Stability against breakup of a biexciton with hole masses 2 and 1 and electron masses 3 and 2 in a plane

Four point charges move in a continuous plane, with H = Σ pᵢ²/2mᵢ + Σᵢ<ⱼ qᵢqⱼ/rᵢⱼ and ħ = 1. Particles 1 to 4 have charges −1, +1, −1, +1 and masses 3, 2, 2, 1. E is the bottom of the spectrum, at zero total momentum. Labels such as 12 name groups of particles. Is there a bound state, and by how much?

All bounds are rounded outwards (lower ones down, upper ones up), with T and the required −V rounded up. Percentages come from the printed numbers and, except the first trial function's, are rounded down.

By the HVZ theorem the continuum starts at the lowest breakup into two fragments. A trial energy proves binding only against lower bounds on those. A fragment with no attraction counts as 0, and a pair with attraction −g/r and ν = 1/mᵢ + 1/mⱼ has −2g²/ν. Triples are bounded below by a verified local energy (Barta) or by their pairs. Upper bounds come from Gaussians or from their own breakups. Rounded outwards:
12: g = 1, ν = 5/6, energy −2.4
14: g = 1, ν = 4/3, energy −1.5
23: g = 1, ν = 1, energy −2
34: g = 1, ν = 1.5, energy [−1.3334, −1.3333]
123: [−2.5375, −2.5185], at least 4.9% below its pair 12
124: [−2.4188, −2.4090], at least 0.37% below its pair 12
134: [−1.6479, −1.6325], at least 8.8% below its pair 14
234: [−2.0249, −2.0160], at least 0.80% below its pair 23

The breakups are:
fragments | their charges | energy
12 + 34 | 0, 0 | [−3.7334, −3.7333]
14 + 23 | 0, 0 | −3.5
123 + 4 | −1, +1 | [−2.5375, −2.5185]
124 + 3 | +1, −1 | [−2.4188, −2.4090]
234 + 1 | +1, −1 | [−2.0249, −2.0160]
134 + 2 | −1, +1 | [−1.6479, −1.6325]
13 + 24 | −2, +2 | 0
The lowest is 12 + 34.

A first trial function is exp(−Σ aᵢⱼrᵢⱼ²), with a₁₂ = 2.3, a₁₄ = 0.0060, a₂₃ = 0.011, a₃₄ = 0.69 and the rest zero. Its kinetic energy is Σaν ≈ (2.3 × 5/6 + 0.0060 × 4/3 + 0.011 × 1 + 0.69 × 1.5) ≈ 2.97. Each ⟨1/r⟩ is √(2π/Ω), where Ω is the pair's resistance in a network of conductances aᵢⱼ: Ω₁₂ = 0.4341, Ω₁₃ = 59.19, Ω₁₄ = 59.61, Ω₂₃ = 59.06, Ω₂₄ = 59.48, Ω₃₄ = 1.441. The potential energy is −3.804 + 0.3258 − 0.3247 − 0.3262 + 0.3250 − 2.088 ≈ −5.89. The total, about −2.92, is 22% short of −3.7334.

Sums of such Gaussians, with every aᵢⱼ locally optimized as a random search adds terms, under a growing cap on their widths, give in ball arithmetic the upper bounds U. Margins are relative, and rounded down.
Gaussians | U | margin below −3.7334 | seconds
1 | −2.73 | −26.9% | 0.06
3 | −3.32 | −11.1% | 0.2
8 | −3.70 | −0.895% | 0.4
20 | −3.9372 | 5.45% | 1
60 | −3.9864 | 6.77% | 2.6
200 | −3.9923 | 6.93% | 11
With one Gaussian, this search didn't improve on the function above.

U first passes −3.7334 with 20 Gaussians. The system is bound, by at least 0.258. A separate splitting of H into triples gives E ≥ −4.720, so the binding energy is at most 0.987.

In the last trial state (⟨1/r⟩ is rounded so as to raise the energy, and ⟨r⟩ is uncertified):
pairs | qᵢqⱼ | ⟨1/r⟩ | ⟨r⟩ | ⟨r⟩ of the pair alone
12 | −1 | 3.8476 | 0.568 | 0.417
13 | +1 | 1.5683 | 0.979 | –
14 | −1 | 2.1770 | 0.934 | 0.667
23 | −1 | 2.6881 | 0.815 | 0.500
24 | +1 | 1.4877 | 1.07 | –
34 | −1 | 2.3277 | 0.841 | 0.750
Its potential energy is thus V ≤ −7.9844, and its kinetic energy is found to be T ≤ 2.4574/m₁ + 2.7122/m₂ + 1.5188/m₃ + 1.0579/m₄. For other masses the same state, best dilated, gives E ≤ −V²/(4T). That proves binding if it's below each breakup whose fragments don't have opposite charges, since a 1/r tail binds any that do. For example:
change | T | E ≤ | those breakups ≥ | verdict
m₁ × 0.8 | 4.1974 | −3.797 | −3.516 (12 + 34) | bound
m₁ × 1.25 | 3.8288 | −4.162 | −3.943 (12 + 34) | bound
m₂ × 0.8 | 4.3316 | −3.679 | −3.421 (12 + 34) | bound
m₂ × 1.25 | 3.7214 | −4.282 | −4.061 (12 + 34) | bound
m₃ × 0.8 | 4.1824 | −3.810 | −3.631 (12 + 34) | bound
m₃ × 1.25 | 3.8407 | −4.149 | −3.829 (12 + 34) | bound
m₄ × 0.8 | 4.2571 | −3.743 | −3.543 (12 + 34) | bound
m₄ × 1.25 | 3.7810 | −4.215 | −3.939 (12 + 34) | bound
At the original masses it's enough that −V ≥ 7.7217 > √(4 × 3.9926 × 3.7334). The repulsions add up to at most 3.056 and can only raise thresholds, so they could all be 8.5% stronger.